Counting the bound states of a sech-type well in two-dimensional hyperbolic space

(a) A particle in two-dimensional hyperbolic space of curvature −1 has H = −∇² + V with V = −4 sech⁴r (ħ²/2m = 1), where r is the distance from a fixed point. How many levels E₀ < E₁ < … lie below the continuum among radial states? Also enclose the highest of them.
(b) As in (a), with V = −8 sech⁴r.

Bounds are rounded outwards (lower ones down, upper ones up). Gaps and percentages come from the rounded numbers as printed.

(a) All levels below are those among radial states. Here ∇²ψ = ψ″ + ψ′ coth r, with weight sinh r. Put y = sech²r ∈ (0, 1], so that y′ = −2y tanh r, tanh²r = 1 − y and V = −4y². The continuum starts at 1/4, which is also the min–max value of any level that doesn't exist.

The Pöschl–Teller potential V₀ = −6y has levels eₙ = 1/4 − (3/2 − 2n)² for n < 3/4, and a continuum from 1/4. Since
  V − V₀ = 6y − 4y² = y(6 − 4y) ≥ 0
min–max gives E₁ ≥ 1/4. So there is at most one level among radial states.

Take ψ = (1 + y/2)φ with φ = (sech r)^(7/6), so that ψ′/φ = (−7/6 − 19y/12) tanh r. Averaging over the normalized φ², ⟨yⁿ⁺¹⟩/⟨yⁿ⟩ = (3n + 2)/(3n + 5), so ⟨y⟩ = 2/5, ⟨y²⟩ = 1/4, ⟨y³⟩ = 2/11 and ⟨y⁴⟩ = 1/7. Then
  norm = ⟨1 + y + y²/4⟩ = 1 + 2/5 + 1/16 = 117/80
  kinetic = ⟨49/36 + 7y/3 − 19y²/16 − 361y³/144⟩ = 49/36 + 14/15 − 19/64 − 361/792 = 5427/3520
  potential = ⟨−4y² − 4y³ − y⁴⟩ = −1 − 8/11 − 1/7 = −144/77
and E₀ ≤ (5427/3520 − 144/77)/(117/80) = −899/4004 < −0.22452. That is below 1/4, so the count among radial states is exactly one.

For real W(r), integrating ‖ψ′ + Wψ‖² by parts gives H = A†A + U, with A = d/dr + W and U = V + div W − W², where div W = W′ + W coth r. As A†A ≥ 0, E₀ ≥ inf U, and a number lies under U if the difference can be written with no negative term. With W = (a + by) tanh r, U = a − a² + (a² − 2ab + a − b)y + (2ab − b² + 3b − 4)y² + b²y³, and inf U is largest near a = 1.20 and b = 0.707. For W = (6/5 + 7y/10) tanh r,
  div W = 6/5 + y/2 + 21y²/10 and W² = 36/25 + 6y/25 − 119y²/100 − 49y³/100
  U = −6/25 + 13y/50 − 71y²/100 + 49y³/100
  U + 6/25 = 13y/50 − 71y²/100 + 49y³/100 = (49/100)y(y − 71/98)² + 11y/3920 ≥ 0
so E₀ ≥ −6/25 = −0.24.

So −0.24000 ≤ E₀ ≤ −0.22452, a gap of 3.3% of its binding energy (0.475). Numerically (uncertified) E₀ ≈ −0.224623. On the same scale the lower bound misses it by 3.2%, and the upper by 0.022%.

(b) Put y = sech²r ∈ (0, 1], so that y′ = −2y tanh r, tanh²r = 1 − y and V = −8y².

The Pöschl–Teller potential V₀ = −35y/4 has levels eₙ = 1/4 − (2 − 2n)² for n < 1, and a continuum from 1/4. Since
  V − V₀ = 35y/4 − 8y² = y(35/4 − 8y) ≥ 0
min–max gives E₁ ≥ 1/4. So there is at most one level among radial states.

The state ψ = (sech r)^a has ⟨yⁿ⁺¹⟩/⟨yⁿ⟩ = (2a + 2n − 1)/(2a + 2n + 1), and kinetic energy 2a²/(2a + 1). So ⟨H⟩ = 2a²/(2a + 1) − 8(2a − 1)/(2a + 3), which has a minimum near a = 2.55, and a = 5/2 gives E₀ ≤ 25/12 − 4 = −23/12 < −1.916. That is below 1/4, so the count among radial states is exactly one.

With W = ay tanh r, U = −ay + (−a² + 3a − 8)y² + a²y³, and inf U is largest near a = 3.06. For W = 3y tanh r,
  div W = 9y² − 3y and W² = 9y² − 9y³
  U = −3y − 8y² + 9y³
  U + 3 = 3 − 3y − 8y² + 9y³ = (y − 3/4)²(85/16 + 9y) + (3/16)(y − 1/4)² ≥ 0
so E₀ ≥ −3.

So −3.000 ≤ E₀ ≤ −1.916, a gap of 49% of its binding energy (2.19). Numerically (uncertified) E₀ ≈ −1.9354. On the same scale the lower bound misses it by 49%, and the upper by 0.89%.